Relaxation rate of a kinetically constrained spin chain

In equilibrium the sites of an infinite chain independently hold 0 or 1, with probabilities 1/2 and 1/2. Site i is redrawn at rate 1 in the surroundings 0·10, 0·11, 1·01, 1·10, 1·11 (the dot is site i), and is frozen otherwise. Bound the generator's gap Δ.

All bounds are rounded outwards (lower ones down, upper ones up). The percentage width comes from the printed bounds, as does the percentage after “at least”, which is rounded down.

Minus the generator is H = Σhᵢ, where hᵢ = g(1 − average over site i), and the rate g depends on the context, which is written with a dot for that site. A site with 11 on its right is always mobile, so that string can spread to free any site, and only constants are invariant.

On 2 free sites (in parentheses) between fixed ones, the nonzero blocks of H are
0(00,01,10,11)10 (and 1 more with this spectrum): [[1,−1,0,0], [−1,2,0,−1], [0,0,1,−1], [0,−1,−1,2]]/2, characteristic polynomial x(x − 1)(2x² − 4x + 1), eigenvalues 0, (2 − √2)/2, 1, (2 + √2)/2
0(01,11)00 (and 1 more with this spectrum): [[1,−1], [−1,1]]/2, eigenvalues 0, 1
0(01,10,11)01 (and 1 more with this spectrum): [[1,0,−1], [0,1,−1], [−1,−1,2]]/2, eigenvalues 0, 1/2, 3/2
1(00,01,10,11)10 (and 1 more with this spectrum): [[2,−1,−1,0], [−1,2,0,−1], [−1,0,2,−1], [0,−1,−1,2]]/2, eigenvalues 0, 1 (×2), 2

On 3 free sites, the slowest blocks of H are
0(000,001,010,011,100,101,110,111)10 (and 1 more with this spectrum): [[1,−1,0,0,0,0,0,0], [−1,2,0,−1,0,0,0,0], [0,0,2,−1,0,0,−1,0], [0,−1,−1,3,0,0,0,−1], [0,0,0,0,2,−1,−1,0], [0,0,0,0,−1,2,0,−1], [0,0,−1,0,−1,0,3,−1], [0,0,0,−1,0,−1,−1,3]]/2, characteristic polynomial x(x − 1)(2x − 3)(8x⁵ − 52x⁴ + 120x³ − 118x² + 46x − 5), eigenvalues 0, 0.173, 0.587, 1, 1.26, …
0(001,011,101,111)00: [[1,−1,0,0], [−1,2,0,−1], [0,0,1,−1], [0,−1,−1,2]]/2, characteristic polynomial x(x − 1)(2x² − 4x + 1), eigenvalues 0, (2 − √2)/2, 1, (2 + √2)/2

Upper bounds. A test function Σₓe^(ikx)uₓ gives Δ ≤ f/S, its Dirichlet form over its variance, per site. Below, [w] is 1 where the string w occurs and 0 elsewhere. For u = [000000] at k = 0, f sums probability × rate × |change|² over one direction of each move that contributes: 00000(1→0)1 1/128 × 1/2 × 1. S is the Fourier sum of the covariances at all distances. The best few distinct bounds from each length of string, with k the best multiple of π/2 or π/3 for each u:
u | mean | covariance at distance 0, 1, … | k | S | f | Δ ≤
[0] | 1/2 | 1/4 | 0 | 1/4 | 5/32 | 5/8
[00] | 1/4 | 3/16, 1/16 | 0 | 5/16 | 3/32 | 3/10
[10] | 1/4 | 3/16, −1/16 | π | 5/16 | 3/16 | 3/5
[000] | 1/8 | 7/64, 3/64, 1/64 | 0 | 15/64 | 1/32 | 2/15
[100] | 1/8 | 7/64, −1/64, −1/64 | π/2 | 9/64 | 1/16 | 4/9
[0000] | 1/16 | 15/256, 7/256, 3/256, 1/256 | 0 | 37/256 | 1/64 | 4/37
[00000] | 1/32 | 31/1024, 15/1024, 7/1024, 3/1024, … | 0 | 83/1024 | 1/128 | 8/83
[000000] | 1/64 | 63/4096, 31/4096, 15/4096, 7/4096, … | 0 | 177/4096 | 1/256 | 16/177
Optimizing u on 2, 3, 7, 9 sites (2, 4, 64, 256 parameters, 0.4 s) gives Δ ≤ 0.279, 0.120, 0.0587, 0.0509 at k = 0.

Lower bounds. Let εₘ be the least nonzero level of m consecutive terms with the worst fixed boundary. Terms more than 2 apart commute, so their products are ≥ 0, and ‖h‖ ≤ 1. Squaring the block and adding its translates, as Knabe did, then gives Δ ≥ (mεₘ − 2²)/(m − 2), which no length below makes positive. More flexibly, a semidefinite program makes Σᵢⱼhᵢhⱼ/(m − |i − j|) − γΣhᵢ/m + Y⊗1 − 1⊗Y ≥ 0 on the block, where Y acts on the excited states of m − 1 terms, within each class of strings that they connect. Over all translates Y cancels and only distant products are missing, so H² ≥ γH and Δ ≥ γ.
m | largest matrix | εₘ ≥ | that boundary | unknowns in Y | γ | seconds
3 | 8 | 0.1728 | 0…10 | 32 | fails (≈ −0.10) | 0.03
4 | 16 | 0.1185 | 0…10 | 156 | 0.0113 | 0.1
5 | 32 | 0.0910 | 0…10 | 684 | 0.0260 | 0.4
6 | 64 | 0.0755 | 0…10 | 2860 | 0.0305 | 5
7 | 128 | 0.0659 | 0…10 | – | not run | 0.06
8 | 256 | 0.0593 | 0…10 | – | not run | 0.2

What mattered at m = 5. Each version of that inequality is limited by a worst block state (uncertified), whose products at distance 0, 1, … add up to about the best γ, in units of its energy. With Y = 0 it has 10, 7, 33, 37, 13% of its energy on successive terms (averaged over degenerate states), whereas Y forces equal shares.
version | % of its energy in the leading contexts | products by distance | γ
Y = 0 | 0·11: 64, 0·10: 16, 1·01: 13, 1·11: 4, the rest: 3 | 1.000, −0.794, −0.431, 0.067, 0.003 | none
no products beyond distance 2 | 0·11: 55, 0·10: 22, 1·01: 12, 1·11: 6, the rest: 5 | 1.000, −0.862, −0.159 | none
full | 0·11: 64, 0·10: 23, 1·11: 5, 1·01: 4, the rest: 4 | 1.0000, −1.0272, 0.0410, 0.0088, 0.0035 | 0.0260

So 0.0305 ≤ Δ ≤ 0.0509, a width of 40% of the upper bound. The level ε₈ exceeds Δ by at least 16%.